A moment bootstrap for the extended Hubbard model on the square lattice at n = 5/8

Spin-½ electrons move on an infinite two-dimensional lattice. The bond vectors, in the lattice basis, are (1,0), (0,1). Each site has four bonds.

  H = Σ_bonds [−t T_ij + V n_i n_j] + Σ_sites U d_i,

with T_ij = Σ_σ (c†_iσ c_jσ + h.c.), n_i = n_i↑ + n_i↓ and d_i = n_i↑ n_i↓. Here t = 1, V = 1 and U = 3. There are n = 5/8 electrons per site, and e is the ground-state energy per site. Which families of operators raise the lower bound on e most?

Bounds on e are rounded outwards (lower ones down, upper ones up). Gaps and percentages come from the rounded bounds.

For any operators O_a, the matrix ⟨O_a† O_b⟩ is positive semidefinite. The expectation values (moments) of a ground state averaged over the symmetries of H obey this. So the least energy of all symmetric moments that do, and that have the given density, is a lower bound, which a sum of squares certifies. Sites are named by position, so 10 is the site at (1,0). The equation of motion
  [c↑(11), H] = −[c↑(01) + c↑(10) + c↑(12) + c↑(21)] + 3 n↓(11) c↑(11) + [n(01) + n(10) + n(12) + n(21)] c↑(11)
suggests which O to try.

Positive density matrices on single bonds, kept throughout, give e ≥ −2.0645. At that optimum the amplitudes g = ⟨c†_i↑ c_j↑⟩ around a site have Σg² = 4 × 0.3123² ≈ 0.390, above Pauli's limit ⟨n↑⟩(1 − ⟨n↑⟩) = 0.313 × 0.687 ≈ 0.215. Operators are taken from windows: those of radius 0 to 3, counted in bonds, around the sites 00 01 hold 2, 8, 18 and 32 sites. Taking as O every c_i and c†_i in the largest window gives −1.1502. That optimum has Σg² = 4 × 0.1906² ≈ 0.145. The site is empty, spin up, spin down or doubly occupied with probabilities 0.500, 0.1875, 0.1875 and 0.125, for which Cauchy–Schwarz allows 0.1875(√0.500 + √0.125)² ≈ 0.211. Adding b_iσ = (2n_i,−σ − 1)c_iσ gives −1.1159. With windows of radius 0, 1, 2 and 3 this bound is −2.0645, −1.2402, −1.1498 and −1.1159.

Upper bounds come from trial states. Uncorrelated sites, filled at random so as to minimize just the on-site terms, have energy 0.78125. A Hartree–Fock state with no appreciable local spins and about equal densities on all sites gives e ≤ −0.5222. Separate strips holding 7/8 of the bonds, in matrix-product states of bond dimension 50, give e ≤ −0.4054. A gap is the distance from a lower bound to −0.5222, relative to the energy 0.78125 + 0.5222 ≈ 1.3035 gained over the uncorrelated sites.

Each round now tries every remaining family and keeps the best. One-site operators fill the window of radius 2, and the others that of radius 1, which has 9 bonds. Here a pair i, j is a bond; a triple i, j, k is any three connected sites; l is two bonds from i; ñ_i = n_i − 1; S is the spin. Adjoints and all spin components are included. The 4-site ρ is the density matrix of the sites 00 01 10 11. A ground state also has ⟨[H, O]⟩ = 0, which is tried for number-conserving O of low degree whose equation needs no new moments. Trials above a size limit were skipped. Each entry is the rise of the rounded lower bound, in percent of the distance 0.5937 from −1.1159 to the upper bound, and 0 stands for anything under 0.05.
family | new moments at first | round 1 | round 2 | round 3 | round 4 | round 5
{n_i, n_i², S_i, c†_i c_j} | 92 | 19.4 | 2.1 | 0.3 | 0 | 0
{c_i c_i, c_i c_j} | 33 | 2.3 | 0 | 1.8 | 0.3 | 0
ñ_i c_j | 78 | 46.9 | kept | kept | kept | kept
S_i c_j | 91 | 0.8 | 5.3 | 6.1 | kept | kept
c†_i c_j c_j | 78 | 2.3 | 2.6 | 1.7 | 1.3 | kept
S_i S_j | 18 | 0 | 0 | 0 | 0 | 0
S_i b_j | 91 | 1.7 | 0.7 | 2.4 | 0.2 | not tried
c†_i c_j c_k | 788 | 0 | 10.5 | kept | kept | kept
c_i c_j c_k | 136 | 0 | 0 | 1.6 | 0.2 | 0.2
S_i c_l | 167 | 0 | 0.9 | 2.6 | 0.6 | not tried
4-site ρ | 162 | 24.5 | 5.6 | 2.2 | 0.4 | 0
⟨[H, O]⟩ = 0 | 0 | no equations | no equations | 1.3 | 0.2 | 0.1
Once ñ_i c_j is in, the gain from c†_i c_j c_k grows from 0% to 10.5%. Once ñ_i c_j is in, the gain from S_i c_j grows from 0.8% to 5.3%. Most of what 4-site ρ offered in round 1 is also supplied by ñ_i c_j. Most of what {n_i, n_i², S_i, c†_i c_j} offered in round 1 is also supplied by ñ_i c_j.

In the ladder each row adds to those above it. The last columns are some uncertified means at one optimum. Sums and limits use their unrounded values.
added | moments | largest matrix | seconds for this solve alone | lower bound | gap | d_i | T_ij | n_i n_j | S_i·S_j | Σg² | its Cauchy–Schwarz limit
bonds only | 10 | 4 | <0.1 | −2.0645 | 118% | 0.066 | 1.249 | 0.117 | −0.088 | 0.390 | 0.209
c_i | 28 | 32 | <0.1 | −1.1502 | 48% | 0.125 | 0.763 | 0.00004 | −0.00003 | 0.145 | 0.211
b_i | 64 | 64 | 0.1 | −1.1159 | 46% | 0.094 | 0.761 | 0.061 | −0.046 | 0.145 | 0.215
ñ_i c_j | 142 | 82 | 0.2 | −0.8373 | 24% | 0.071 | 0.706 | 0.180 | −0.080 | 0.124 | 0.211
c†_i c_j c_k | 1016 | 178 | 8 | −0.7747 | 19% | 0.063 | 0.711 | 0.229 | −0.098 | 0.126 | 0.208
S_i c_j | 1194 | 196 | 11 | −0.7387 | 17% | 0.066 | 0.713 | 0.245 | −0.059 | 0.127 | 0.209
c†_i c_j c_j | 1353 | 214 | 12 | −0.7312 | 16% | 0.066 | 0.714 | 0.250 | −0.060 | 0.127 | 0.209
c_i c_j c_k | 1369 | 214 | 11 | −0.7303 | 16% | 0.065 | 0.714 | 0.251 | −0.059 | 0.127 | 0.209
all the others at once | 2316 | 256 | 28 | −0.7265 | 16% | 0.069 | 0.718 | 0.252 | −0.058 | 0.129 | 0.210

From the bound −0.7303 after round 5, leaving out ñ_i c_j costs 0.1656; c_i costs 0.1244; c†_i c_j c_k costs 0.0618; b_i costs 0.0528; S_i c_j costs 0.0256; c†_i c_j c_j costs 0.0073; c_i c_j c_k costs 0.0009.

The gap 0.2043 of the best bound splits among the terms of H by the difference of their uncertified means:
term | coefficient per site | mean in the bound | in the best trial state | part of the gap
d_i | 3 | 0.0686 | 0.0977 | 0.087
T_ij | −2 | 0.7182 | 0.7314 | −0.026
n_i n_j | 2 | 0.2521 | 0.3238 | 0.143

Result: −0.7265 ≤ e ≤ −0.5222, a gap of 16%.